Density-matrix conditions for an icosahedron in the attractive Hubbard model

The 12 sites have one orbital each, and the 30 bonds are 1–2–…–7, 8–9–10–11–12, 1–6, 1–8, 1–9, 1–12, 2–6, 2–7, 2–9, 3–7, 3–9, 3–10, 4–7, 4–10, 4–11, 5–7, 5–11, 5–12, 6–12, 8–10, 8–11 and 8–12. The Hamiltonian is H = −t Σ hᵢⱼ + U Σ nᵢ↑nᵢ↓, where hᵢⱼ = Σσ (c†ᵢσ cⱼσ + h.c.) hops along a bond. Here t = 1 and U = −6, so energies are in units of t.

We bound E₀, the lowest energy of this finite lattice model with 12 electrons and any spin, by minimizing ⟨H⟩ under conditions that every two-electron density matrix obeys. The dual solutions are verified in interval arithmetic.

Bounds are rounded outwards (lower ones down, upper ones up, after a tiny safety margin that can shift even round values). Gaps, gains and their percentages come from the printed numbers.

The one-electron levels are −5, −2.236 (three times), 1 (five times) and 2.236 (three times), so 12 free electrons leave an open shell, with four in the five orbitals at 1. The best determinant found gives E₀ ≤ −42.555 and a Lanczos vector of spin 0 over 853,776 determinants gives E₀ ≤ −45.332, a correlation energy of 2.777.

Averaged over spin rotations and the 120 permutations of the sites that preserve H, the one- and two-electron density matrices have 86 distinct entries, which fix ⟨H⟩ and are tied by ⟨Σnᵢ⟩ = 12 and ⟨c†c(Σnᵢ − 12)⟩ = 0. Condition D asks for ⟨A†A⟩ ≥ 0 for every combination A of products cc, which gives blocks of 78 singlet and 66 triplet pairs. Alone, it lets all 66 electron pairs take the ground state of two electrons with the one-body terms divided by 11. That energy is at least −6.0293 for a singlet and −0.6579 for a triplet, so E₀ ≥ 66×(−6.0293) = −397.9338.

Q does the same for c†c†, and G for c†c less a constant, with 144 charge and 144 spin operators. T1 and T2 ask for ⟨A†A + AA†⟩ ≥ 0 with A made of ccc or of c†cc, in which three-electron terms cancel. Here their terms lie on at most two sites or on one of the 80 connected triples. Symmetry splits the blocks further.

conditions | largest block | seconds | E₀ ≥ | gap/correlation energy
DQ | 18 | 0.1 | −396.001 | 12628%
DG | 24 | 0.3 | −47.022 | 61%
DQG | 24 | 0.4 | −46.585 | 45%
DQG + T1 | 41 | 0.8 | −46.569 | 45%
DQG + T2 terms within a bond | 30 | 0.6 | −46.585 | 45%
DQG + T2 terms on any two sites | 66 | 0.9 | −46.452 | 40%
DQG + T1 + T2 | 126 | 4.8 | −46.093 | 27%

The optima found violate the missing conditions by these lowest eigenvalues, for A with a unit vector of coefficients over distinct products of spin orbitals.

optimum | Q (singlet, triplet) | G (charge, spin) | T1 (spin ½, 3/2) | T2 (spin ½, 3/2)
D | −0.33, −0.25 | −6.2, −6.8 | −0.73, −0.61 | −6.4, −6.3
DQ | imposed | ≈ 0, −5.0 | −0.50, −0.50 | −5.0, −5.0
DG | −0.070, −0.049 | imposed | −0.045, −0.0072 | −0.087, −0.040
DQG | imposed | imposed | −0.037, ≥ 0 | −0.060, −0.046
DQG + T1 | imposed | imposed | imposed | −0.045, −0.032

A most violated T2 operator at the DQG optimum has 0%, 45% and 55% of its weight on one, two and three sites. Of the 0.492 that T1 and T2 gain together, T1 alone brings 3% and T2 within bonds 0%. Taking one block out of DQG lowers its unrounded bound by 349.415 for G's spin block, 0.106 for Q's singlets, 0.039 for G's charge block and 0.034 for D's singlets, and by under 0.001 for Q's triplets or D's triplets. Some of the uncertified optimal moments compare with the symmetry-averaged trial state's as follows.

moment | DQ | DQG | all five | trial state
⟨n₁↑n₁↓⟩ | 5.500 | 0.427 | 0.418 | 0.414
⟨h₁₂⟩ | 0.000 | 0.527 | 0.534 | 0.518
⟨S₁·S₂⟩ | 0.000 | −0.019 | −0.020 | −0.023
natural occupation 5 | 1.000 | 0.804 | 0.793 | 0.758
natural occupation 6 | 1.000 | 0.804 | 0.793 | 0.758
natural occupation 7 | 1.000 | 0.804 | 0.793 | 0.758
natural occupation 8 | 1.000 | 0.804 | 0.793 | 0.758

As U varies, the first three rungs give these lower bounds.

U | best determinant | trial spin | E₀ ≤ | DQ | DG | DQG | last gap/correlation energy
−4 | −33.690 | 0 | −35.768 | −264.001 | −36.933 | −36.615 | 41%
1 | −16.784 | 0 | −16.894 | −17.559 | −17.124 | −17.049 | 141%
2 | −14.239 | 0 | −14.645 | −16.350 | −15.316 | −15.161 | 127%
4 | −9.564 | 0 | −10.910 | −14.638 | −12.541 | −12.334 | 106%
8 | −4.810 | 0 | −6.179 | −12.424 | −9.002 | −8.838 | 194%
16 | −2.475 | 0 | −3.262 | −9.856 | −5.596 | −5.484 | 282%